Sum-rule bounds on the polarizability of H₃CBeH

H₃CBeH has C–Be–H′ in that order along the threefold axis z, and one H in the yz plane. It has C–H = 1.11 Å, C–Be = 1.68 Å, Be–H′ = 1.33 Å and ∠HCBe = 112°. Ĥ is the Coulomb Hamiltonian of 8 electrons (6 more are frozen) in 8 orbitals: 1e⁴ 4a₁² 5a₁² of Hartree–Fock (RHF) in aug-cc-pVDZ, and the 4 virtual combinations spanning their coupled response to an electric field along z. Its rounded integrals define a finite-basis problem, not the continuum one. Energies are in Eh, with totals counted from E(RHF) = −54.824 Eh. The Fock levels are 1e −0.527 (54% on C), 4a₁ −0.471, 5a₁ −0.428 (48% on C), v₁ 0.216, v₂ 0.218 and v₃ 0.329. Percentages are uncertified weights of orbitals on sets of like atoms and, below, of vectors in excitations i → a of the RHF determinant (only the largest are listed).

ψ is the lowest of 924 ¹A′ states (in Cs). An excited state n, at ω above it, has strength s = |⟨n|Z|ψ⟩|², where Z sums the electrons' coordinates. Bound α_zz = 2Σs/ω in atomic units, from the sums m_k = Σsωᵏ, which are expectation values in ψ, and a sharp floor under ω. Bounds are rounded outwards. Widths are taken from the printed bounds; other table entries, intermediate steps and diagnostics use unrounded values.

Z takes ψ into 923 excited ¹A′ states, as 41% 5a₁ → v₁, 35% 1e → v₂ and 14% 4a₁ → v₃. The lowest (93% 5a₁ → v₂) has ω ≥ Δ = 0.393. Both ψ and Δ come from an untimed diagonalization, and are then verified. The sums are m₀ = 7.17379, m₁ = 3.37538, m₂ = 1.66173 and m₃ = 0.879770. Putting every ω at Δ gives Unsöld's α_zz ≤ 2m₀/Δ = 14.348/0.393 ≈ 36.6. The mean is a₁ = m₁/m₀ = 0.47052, so by convexity α_zz ≥ 14.348/0.47052 ≈ 30.4. With the variance b₁² = m₂/m₀ − a₁² ≈ 0.01026, the worst case is a 2×2 matrix with elements a₁, b₁ and a* that has one level at Δ. That needs a* = 0.393 + 0.01026/(0.47052 − 0.393) ≈ 0.525, so α_zz ≤ 14.348/(0.47052 − 0.01026/0.5253) ≈ 31.9. From m₃ the true element is a₂ ≈ 0.8602, and 14.348/(0.47052 − 0.01026/0.8602) ≈ 31.28 is a lower bound again. In general the sums through m_2k fix k Lanczos steps, and α_zz = 2m₀/(a₁ − b₁²/(a₂ − b₂²/…)). As the derivatives of 1/ω alternate in sign, this is too low when cut off after a_k (Gauss), and too high when closed by the a* that puts a pole at Δ (Radau):
k | a_k | b_k | a* | α_zz ≥ | ≤ | width/middle
1 | 0.4705 | 0.1013 | 0.5253 | 30.4 | 31.9 | 4.8%
2 | 0.8602 | 0.4432 | 0.9795 | 31.28 | 31.54 | 0.83%
3 | 1.198 | 0.3633 | 0.9982 | 31.478 | 31.510 | 0.10%
4 | 1.642 | 0.6037 | 0.9596 | 31.4964 | 31.5024 | 0.019%

The 4 steps take 5 ms. At k = 2, Gauss puts the rounded strengths 6.770 at 0.446 and 0.404 at 0.885, and Radau 3.736 at 0.393, 3.399 at 0.545 and 0.040 at 1.372. The uncertified spectrum's main lines are 4.04 at 0.403 (89% 5a₁ → v₁), 0.589 at 0.503 (51% 1e → v₂) and 1.83 at 0.568 (53% 5a₁ → v₃). Radau's pole at Δ gives 60% of its bound, but that level is dark. The upper side has 15% of the unrounded slack. The oscillator strengths sum to 2m₁ = 6.75, against 8 active electrons.

For comparison, coupled Hartree–Fock with all electrons and all of aug-cc-pVDZ gives α_zz = 32.1 (uncertified). At a frequency ν < 0.393, 2/ω becomes 1/(ω − ν) + 1/(ω + ν). At k = 4, the ν² coefficient of α_zz lies in [162.87, 163.42], and α_zz(ν) in:
ν | k = 1 | k = 2 | k = 4
0.12 | [32.6, 34.6] | [33.67, 34.13] | [34.044, 34.063]
0.24 | [41.2, 47.2] | [43.7, 45.9] | [45.34, 45.53]
0.35 | [68.2, 124.6] | [80.2, 113.2] | [99.7, 108.5]